Two qubits with XX coupling, and two modes with transverse coupling

With Pauli matrices X, Y, Z and untruncated oscillators a and b, in units of a's quantum,
H = 0.5(Z₁ + Z₂) − 0.25X₁X₂ + a†a + b†b + 0.5(X₁ + X₂)(a + a†) + 0.4(X₁ − X₂)(b + b†).
Bound the ground energy E from below, by sums of squares and by constraints on the ground state's moments.

Bounds are rounded outwards (lower ones down, upper ones up). Gaps and percentages come from the printed numbers, unless stated otherwise.

H is real and commutes with Z₁Z₂(−1)^(a†a + b†b) and the relabelling (2 → 1, 1 → 2, b → −b). A Ritz state with up to 10 quanta gives E ≤ −1.58830247, which is S ≈ 0.558 below the uncoupled level at −1.0308. Dropping the squares A†A with A = 0.5(X₁ + X₂) + a and A†A with A = 0.4(X₁ − X₂) + b leaves −0.82 + 0.5(Z₁ + Z₂) − 0.43X₁X₂, so E ≥ −1.9086, a gap of 0.57 S.

Any other squares A†A may be dropped too, if what remains acts on the qubits alone. Letting A combine a, a†, b, b† and qubit operators of the same symmetry gives −1.6395, closing 84% of that gap. Further terms in A, the best pair first, with the runners-up in brackets:
X₁X₂a and X₁X₂a†: −1.6213, 90% closed (in their place, the pair with Z₁Z₂a would reach about −1.6223 and that with Y₁Y₂a −1.6275).
Z₁Z₂b and Z₁Z₂b†: −1.6126, 92% closed (in their place, the pair with Y₁Y₂a would reach about −1.6129 and that with Z₁Z₂a −1.6129).
(Z₁b − Z₂b) and (Z₁b† − Z₂b†): −1.5958, 98% closed (in their place, the pair with (i(X₁Y₂b − Y₁X₂b)) would reach about −1.5958 and that with Y₁Y₂a −1.6036).
Y₁Y₂a and Y₁Y₂a†: −1.5943, 98% closed (in their place, the pair with Z₁Z₂a would reach about −1.5945 and that with (Z₁b + Z₂b) −1.5949).
(Z₁b + Z₂b) and (Z₁b† + Z₂b†): −1.5932, 98% closed (in their place, the pair with X₁X₂b would reach about −1.5935 and that with Y₁Y₂b −1.5935).

Pruned and rounded, such a certificate is H = R + Σ Qᵢⱼvᵢ†vⱼ, with Q positive semidefinite and given by its lower triangle:
v = (X₁ + X₂, i(Y₁ + Y₂), i(Y₁Z₂ + Z₁Y₂), a, a†, X₁X₂a, X₁X₂a†),
Q = [0.257; −0.123, 0.094; −0.008, 0.012, 0.003; 0.257, −0.106, −0.004, 0.42; 0.131, −0.106, −0.014, 0.097, 0.125; 0.229, −0.081, −0.001, 0.093, 0.093, 0.381; −0.117, 0.081, 0.009, −0.093, −0.093, −0.097, 0.074].
v = (X₁ − X₂, i(Y₁ − Y₂), X₁Z₂ − Z₁X₂, b, b†),
Q = [0.214; −0.103, 0.085; −0.025, 0.029, 0.013; 0.348, −0.05, 0.019, 0.968; 0.052, −0.05, −0.019, 0, 0.032].
Expanding reproduces H's terms with oscillators, for example:
X₁a: 0.257 + 0.131 + 0.229 − 0.117 = 0.5
X₁b: 0.348 + 0.052 = 0.4
a†a: 0.42 + 0.125 + 0.381 + 0.074 = 1
b†b: 0.968 + 0.032 = 1
iY₁a: 0.106 − 0.106 = 0
iY₁b: 0.05 − 0.05 = 0
X₁Z₂a: 0.081 − 0.081 = 0
iY₁Z₂a: 0.004 − 0.014 + 0.001 + 0.009 = 0
X₁Z₂b: 0.019 − 0.019 = 0
a²: 0.097 − 0.097 = 0
What remains is R = −1.563 + 0.074(Z₁ + Z₂) − 0.04(X₁X₂ − Y₁Y₂) + 0.084Z₁Z₂, whose lowest eigenvalue gives E ≥ −1.648. This short version closes 81% of the first gap.

Allowing every A that is linear in the oscillators is the same as minimizing ⟨H⟩ over moments of degree 2 with all ⟨A†A⟩ ≥ 0, and gives −1.5914. An eigenstate also has ⟨[H, O]⟩ = 0, which that optimum violates. Of the most violated cases, these four gain most, with shares from unrounded bounds:
[H, X₁X₂b²] = 0.8(X₁b − X₂b) − 2X₁X₂b² + i(X₁Y₂b² + Y₁X₂b²) has the mean 0.048. Imposed alone, it closes 10% of what is left.
[H, X₁b] = −0.4 + 0.4X₁X₂ − X₁b + iY₁b has the mean 0.011. Imposed alone, it closes 7.4% of what is left.
[H, X₁Z₂a] = −0.5Z₂ − 0.5iX₁Y₂ + 0.5iY₂a − X₁Z₂a + iY₁Z₂a − i(X₁Y₂a² + X₁Y₂a†a) + 0.8i(X₁Y₂ab + X₁Y₂b†a) has the mean −0.017. Imposed alone, it closes 4.6% of what is left.
[H, iY₁Z₂b] = −0.4(Y₁Y₂ + Z₁Z₂) + X₁Z₂b − iY₁Z₂b + Y₁Y₂ab + Y₁Y₂a†b − Z₁Z₂ab − Z₁Z₂a†b − 0.8(Y₁Y₂b² + Y₁Y₂b†b + Z₁Z₂b² + Z₁Z₂b†b) has the mean −0.0099. Imposed alone, it closes 2.0% of what is left.
A ground state has ⟨O†[H, O]⟩ ≥ 0 as well, since O cannot lower its energy. The cases that limit the fourth moments are
O = a²: ⟨X₁a†²a + X₂a†²a + 2a†²a²⟩ ≤ 0.
O = ab: ⟨0.4(X₁a†b†a − X₂a†b†a) + 0.5(X₁a†b†b + X₂a†b†b) + 2a†b†ab⟩ ≤ 0.
O = b²: ⟨0.8(X₁b†²b − X₂b†²b) + 2b†²b²⟩ ≤ 0.

In the table O runs over the products whose commutator fits the degree, and ⟨Oᵢ†[H, Oⱼ]⟩ is a positive matrix.
constraints | moments | lower bound | gap/S | time
degree 2: squares | 38 | −1.5914 | 0.0056 | 10 ms
and [H, O] | 38 | −1.5902 | 0.0034 | 10 ms
and O†[H, O] | 38 | −1.5901 | 0.0032 | 30 ms
degree 4: squares alone | 157 | −1.5914 | 0.0056 | 80 ms
and O†[H, O] for O = a², ab, b² | 157 | −1.588375 | 1.3e-4 | 70 ms
and [H, O] | 157 | −1.588347 | 8.0e-5 | 80 ms
and O†[H, O] | 157 | −1.58830251 | 7.2e-8 | 0.5 s
Squares of degree 4 alone gain nothing, as their quartic terms cannot cancel. The solver's residuals are bounded with the ground state's ‖aᵏψ‖ ≤ 1 and ‖bᵏψ‖ ≤ 0.8ᵏ, which follow from taking those powers for O. Maximizing ⟨H⟩ under the last row's constraints gives E ≤ −1.5883024 with no trial state.

With ⟨H⟩ held below the Ritz bound, the sixth row encloses these moments of the equal mixture of ground states:
moment | first row's optimum (uncertified) | proved
⟨Z₁⟩ | −0.621 | [−0.6209, −0.6206]
⟨X₁X₂⟩ | 0.575 | [0.5799, 0.5805]
⟨X₁a⟩ | −0.627 | [−0.6265, −0.6260]
⟨X₁b⟩ | −0.081 | [−0.0728, −0.0726]
⟨a²⟩ | 0.627 | [0.6260, 0.6265]
⟨a†a⟩ | 0.523 | [0.5191, 0.5198]
⟨b†b⟩ | 0.034 | [0.0267, 0.0269]